Boundary terms in a cluster bound for the Hubbard model on the martini lattice at n = 1

Spin-½ electrons move on an infinite two-dimensional lattice with sites A, B, C and D in each cell. Each cell's bonds, with the far end's cell offset in brackets, are of two types:
  α (spokes): A–B, C–A(1,0), D–A(0,1), with t = 1
  β (triangles): B–C, B–D, C–D, with t = 1.5
Each site has three bonds.

  H = −Σ_bonds t T_ij + Σ_sites U d_i,

with T_ij = Σ_σ (c†_iσ c_jσ + h.c.), n_i = n_i↑ + n_i↓ and d_i = n_i↑ n_i↓. Here U = 6. There is n = 1 electron per site, and e is the ground-state energy per site.

Take the cluster B00 C00 D00 A01 B01 C01, with sites numbered 1 to 6 in that order. Sites are named by position, so B10 is site B of cell (1,0). Which equalities between the means of equivalent operators raise its lower bound on e most, once the weights of H's own terms are optimized?

Bounds are rounded outwards (lower ones down, upper ones up). Gaps and percentages come from the printed numbers.

Averaging a ground state over the lattice's symmetries keeps its energy and gives equivalent terms equal means. The equivalent sites are B ~ C ~ D. So if a cluster operator h has the same total coefficient, for each type of term, as one cell of H − μ Σ n_i, then 4e − 4μ = ⟨h⟩, which is at least the lowest level λ of h over all sectors of particle number and Sᶻ. Each bound has its own best μ, and a cluster's means refer to a mixture of the lowest states of h with the right density. The cluster has the bonds α 34 45, β 12 13 23 56. Equal weights give
  h = −1.5(T_34 + T_45) − 1.125(T_12 + T_13 + T_23 + T_56) + 6 d_4 + 3.6(d_1 + d_2 + d_3 + d_5 + d_6) − μ[n_4 + 0.6(n_1 + n_2 + n_3 + n_5 + n_6)],
and e ≥ −1.1906 at μ ≈ 2.40. The largest sector has 400 states. Some of the means that should agree are (uncertified)
  d_1 0.088, d_2 0.088, d_3 0.152, d_5 0.145, d_6 0.112;
  T_34 1.350, T_45 0.890;
  T_12 1.494, T_13 0.514, T_23 0.514, T_56 1.380;
  n_1 0.931, n_2 0.931, n_3 1.029, n_5 1.024, n_6 1.031.
The optimized weights, at μ = 3.5, round to
  h = −2.09 T_34 − 0.91 T_45 − 0.92 T_12 − 3.49(T_13 + T_23)/2 − 0.09 T_56 + 6 d_4 + 5.25(d_1 + d_2)/2 + 11.73 d_3 + 1.03 d_5 − 0.01 d_6 − 3.5 n_4 − 3.69(n_1 + n_2)/2 − 6.14 n_3 − 0.69 n_5 + 0.02 n_6.
With 0, 1, 2, … electrons the lowest levels are about 0.00, −8.21, −13.48, −16.25, −17.69, −17.914, −17.912, −17.901, −17.56, −16.80, −15.20, −11.33, −4.00. The proved minimum gives e ≥ [−17.9144 + 3.5 × 4]/4 = −0.9786. A separate certificate, not shown, has less rounded coefficients, and its own minimum over all particle numbers gives −0.9774.

Upper bounds come from trial states. Uncorrelated sites, filled at random so as to minimize just the on-site terms, have energy 0. A Hartree–Fock state in a tripled cell (local spins up to 0.42, hardly any net spin) gives e ≤ −0.6323. Separate strips holding 11/12 of the bonds, in matrix-product states of bond dimension 120, give e ≤ −0.7238. A gap is the distance from a lower bound to −0.7238, relative to the energy 0.7238 gained over the uncorrelated sites.

If operators F and G are equivalent in the lattice, a multiple of F − G may be added to h, and the best one forces ⟨F⟩ = ⟨G⟩. We write S_i for the spin at i, X_ij = Σ_σ (c†_iσ c_jσ + h.c.) n_i,−σ, Y_ij = Σ_σ (c†_iσ c_jσ + h.c.)(n_i,−σ − n_j,−σ)² and S_ij = ½ c†_i σ c_j + h.c. (σ being the Pauli matrices). For the five types of operator whose means disagree most, among simple ones on up to three orbitals, imposing just the most violated relation gives
  S_1·S_2 − S_5·S_6, with mean 0.138: e ≥ −0.9736;
  n_2 T_36 − n_6 T_25, with mean 0.133: e ≥ −0.9769;
  T_36 − T_25, with mean 0.121: e ≥ −0.9767;
  n_4 S_2·S_3 − n_4 S_5·S_6, with mean 0.121: e ≥ −0.9750;
  n_2 T_46 − n_6 T_24, with mean 0.119: e ≥ −0.9761.
Each step below makes such trials and keeps the best, reoptimizing all coefficients. An arrow is a translation, and ~ another symmetry.
step | F | G | their sites | ⟨F⟩, ⟨G⟩ before | both after | lower bound | its rise as a share of the starting gap
1 | S_1·S_2 | S_5·S_6 | B00 C00 → B01 C01 | −0.133, −0.271 | −0.146 | −0.9736 | 1.5%
2 | Y_36 | Y_25 | D00 C01 ~ C00 B01 | −0.138, −0.227 | −0.157 | −0.9728 | 0.3%
3 | S_2·S_13 | S_3·S_12 | C00 B00 D00 ~ D00 B00 C00 | −0.117, −0.191 | −0.152 | −0.9653 | 3.0%
4 | S_5·S_46 | S_3·S_24 | B01 A01 C01 ~ D00 C00 A01 | −0.208, −0.260 | −0.243 | −0.9634 | 0.7%
5 | n_2 S_5·S_6 | n_6 S_2·S_3 | C00 B01 C01 ~ C01 C00 D00 | −0.104, −0.162 | −0.133 | −0.9616 | 0.7%
6 | n_2 T_46 | n_6 T_24 | C00 A01 C01 ~ C01 C00 A01 | −0.164, −0.236 | −0.212 | −0.9612 | 0.2%
7 | X_12 | X_65 | B00 C00 ~ C01 B01 | 0.428, 0.384 | 0.422 | −0.9608 | 0.2%
8 | X_21 | X_56 | C00 B00 ~ B01 C01 | 0.425, 0.361 | 0.406 | −0.9598 | 0.4%
9 | n_3 S_1·S_4 | n_5 S_4·S_6 | D00 B00 A01 ~ B01 A01 C01 | 0.023, −0.050 | 0.009 | −0.9586 | 0.5%
10 | T_24 | T_14 | C00 A01 ~ B00 A01 | −0.205, −0.278 | −0.240 | −0.9578 | 0.3%
11 | n_6 T_23 | n_2 T_56 | C01 C00 D00 ~ C00 B01 C01 | 0.794, 0.742 | 0.786 | −0.9569 | 0.4%
12 | S_1·S_23 | S_2·S_13 | B00 C00 D00 ~ C00 B00 D00 | −0.123, −0.156 | −0.145 | −0.9551 | 0.7%
13 | S_3·S_24 | S_3·S_14 | D00 C00 A01 ~ D00 B00 A01 | −0.240, −0.270 | −0.254 | −0.9542 | 0.4%
14 | n_3 n_4 n_6 | n_2 n_4 n_5 | D00 A01 C01 ~ C00 A01 B01 | 0.904, 0.881 | 0.898 | −0.9533 | 0.4%
15 | X_21 | X_23 | C00 B00 ~ C00 D00 | 0.425, 0.401 | 0.410 | −0.9530 | 0.1%

At step 3 the largest mismatch, 0.105 between X_62 and X_26, would have gained almost nothing, against 0.0075 for the one kept.

Optimizing the weights of H's terms imposes 12 relations and gives −0.9774. Whole families, with P_ij = c†_i↑ c†_i↓ c_j↓ c_j↑ + h.c. and R_kij = c†_k↑ c†_k↓ (c_i↓ c_j↑ + c_j↓ c_i↑) + h.c., add to that:
family | more relations | lower bound | share of that gap closed
+ S_k·S_ij | 20 | −0.9639 | 5.3%
+ n_i n_j | 7 | −0.9641 | 5.2%
+ n_i d_j | 17 | −0.9663 | 4.4%
+ X_ij | 17 | −0.9690 | 3.3%
+ d_k S_i·S_j | 20 | −0.9704 | 2.8%
+ n_k n_i n_j | 5 | −0.9713 | 2.4%
+ Y_ij | 7 | −0.9726 | 1.9%
+ n_k S_i·S_j | 20 | −0.9729 | 1.8%
+ n_k T_ij | 20 | −0.9730 | 1.7%
+ S_i·S_j | 7 | −0.9731 | 1.7%
+ d_k T_ij | 20 | −0.9737 | 1.5%
+ d_i d_j | 7 | −0.9751 | 0.9%
+ R_kij | 20 | −0.9756 | 0.7%
+ T_ij | 3 | −0.9758 | 0.6%
+ P_ij | 7 | −0.9758 | 0.6%
+ the families on up to two orbitals together | 72 | −0.9557 | 8.6%
The first eight families' largest mismatches at the optimized weights are S_5·S_46 −0.164 against S_3·S_24 −0.248; n_5 n_6 0.902 against n_1 n_2 0.860; n_6 d_5 0.079 against n_1 d_2 0.058; X_63 −0.138 against X_25 −0.208; d_4 S_1·S_3 −0.028 against d_4 S_5·S_6 −0.046; n_3 n_4 n_6 0.922 against n_2 n_4 n_5 0.861; Y_36 −0.133 against Y_25 −0.248; n_4 S_1·S_3 −0.182 against n_4 S_5·S_6 −0.303.

Result: −0.9530 ≤ e ≤ −0.7238, a gap of 32%. The lower bound comes from step 15, by a separate certificate that is not shown. The best mean-field energy found, −0.6323, is too high by 0.0915 to 0.3207.